Bounds on Li₃⁷⁺ (equilateral triangle, R = 1.5 bohr) carried over from other molecules

Two electrons move in the continuum around fixed nuclei: Li(1), Li(2) and Li(3) form an equilateral triangle of side R, where R = 1.5. In atomic units Ĥ = h₁ + h₂ + 1/r₁₂, with h = −∇²/2 − 3/r_Li(1) − 3/r_Li(2) − 3/r_Li(3). Energies omit the nuclear repulsion, 3·9/1.5 = 18. The point group is D3h, with Li(1) at (0.87, 0, 0), Li(2) at (−0.43, 0.75, 0) and Li(3) at (−0.43, −0.75, 0). How well do certified results for other charges and sizes bound the energy E of its lowest singlet and triplet, with no new integral?

Bounds are rounded outwards (lower ones down, upper ones up), with L/κ and its weighted sum rounded down. Percentages come from the printed numbers.

Let another molecule have the certified lower bound L, and fit on some of these centres when enlarged κ times. Scaling gives κT − ΣZ/r + 1/r₁₂ ≥ L/κ with its charges Z, where T is the kinetic energy. Averaging over equivalent placings shares those charges out. From a library of solved molecules of comparable charge and size, a linear program picks some, with weights w that use no more repulsion than Ĥ has (Σw ≤ 1), and leave a share t = 1 − Σwκ ≥ 0 of T. If charges totalling z are still missing, they and tT are bounded like a hydrogenic atom, which costs z²/t for singlets and 5z²/(8t) for triplets. Then E is at least Σ wL/κ less that cost. Each row names a molecule, its charges and the centres that it is put on, and κ is the first two centres' distance here over that in the molecule (rounded up if irrational).

singlets of diatomics | L | κ | Z at Li(1) | L/κ | w
Li₂⁴⁺ (3, 3) on Li(1), Li(2) | −11.539 | 1.5/2 = 0.75 | 2 | −15.386 | 5/9
C₂¹⁰⁺ (6, 6) on Li(1), Li(2) | −44.857 | 1.5/1.25 = 1.2 | 4 | −37.381 | 5/18
N₂¹²⁺ (7, 7) on Li(1), Li(2) | −62.137 | 1.5/1 = 1.5 | 14/3 | −41.425 | 1/6
weighted sum |  | 1 | 3 | −25.8356 | 1

No charge is missing, so E ≥ −25.8356.

singlets of up to three centres | L | κ | Z at Li(1) | L/κ | w
He₃⁴⁺ (2, 2, 2) on Li(1), Li(2), Li(3) | −8.049 | 1.5/2 = 0.75 | 2 | −10.732 | 2/3
B₃¹³⁺ (5, 5, 5) on Li(1), Li(2), Li(3) | −46.156 | 1.5/1 = 1.5 | 5 | −30.771 | 1/3
weighted sum |  | 1 | 3 | −17.4117 | 1

No charge is missing, so E ≥ −17.4117. From above, the library's best singlet trial function for this shape, that of He₃⁴⁺ (2, 2, 2) on Li(1), Li(2), Li(3), with κ = 0.75, has T ≤ 3.144, 1/r₁₂ ≤ 0.650 and Σ1/r ≥ 1.973 at Li(1)/Li(2)/Li(3), so E ≤ 3.144/0.75² + (0.650 − 9·1.973)/0.75 ≤ −17.220.

triplets of diatomics | L | κ | Z at Li(1) | L/κ | w
Li₂⁴⁺ (3, 3) on Li(1), Li(2) | −11.508 | 1.5/2 = 0.75 | 2 | −15.344 | 5/9
C₂¹⁰⁺ (6, 6) on Li(1), Li(2) | −44.837 | 1.5/1.25 = 1.2 | 4 | −37.365 | 5/18
N₂¹²⁺ (7, 7) on Li(1), Li(2) | −62.065 | 1.5/1 = 1.5 | 14/3 | −41.377 | 1/6
weighted sum |  | 1 | 3 | −25.7998 | 1

No charge is missing, so E ≥ −25.7998.

triplets of up to three centres | L | κ | Z at Li(1) | L/κ | w
He₃⁴⁺ (2, 2, 2) on Li(1), Li(2), Li(3) | −7.643 | 1.5/2 = 0.75 | 2 | −10.191 | 2/3
B₃¹³⁺ (5, 5, 5) on Li(1), Li(2), Li(3) | −44.750 | 1.5/1 = 1.5 | 5 | −29.834 | 1/3
weighted sum |  | 1 | 3 | −16.7387 | 1

No charge is missing, so E ≥ −16.7387. From above, the library's best triplet trial function for this shape, that of Be₃¹⁰⁺ (4, 4, 4) on Li(1), Li(2), Li(3), with κ = 1.2, has T ≤ 15.464, 1/r₁₂ ≤ 0.857 and Σ1/r ≥ 3.732 at Li(1)/Li(2)/Li(3), so E ≤ 15.464/1.2² + (0.857 − 9·3.732)/1.2 ≤ −16.536.

Solving this system directly shows the losses. In brackets is each bound's distance from the direct upper bound, relative to the ionization energy (the ion's ground energy, from a separate trial function, less this level's upper bound: −9.162 + 17.317 = 8.155 for ¹A₁′, −9.162 + 16.638 = 7.476 for ³E′):

spin | direct enclosure | direct, without electron repulsion | carried lower bounds | carried upper bound
singlet | [−17.3176451, −17.3176014] | −18.328 (12%) | −25.8356 (104%), −17.4117 (1.2%) | −17.220 (1.2%)
triplet | [−16.6386084, −16.6385490] | −17.360 (9.7%) | −25.7998 (123%), −16.7387 (1.3%) | −16.536 (1.4%)

The carried bounds alone put the triplet at least 0.4813 above the singlet.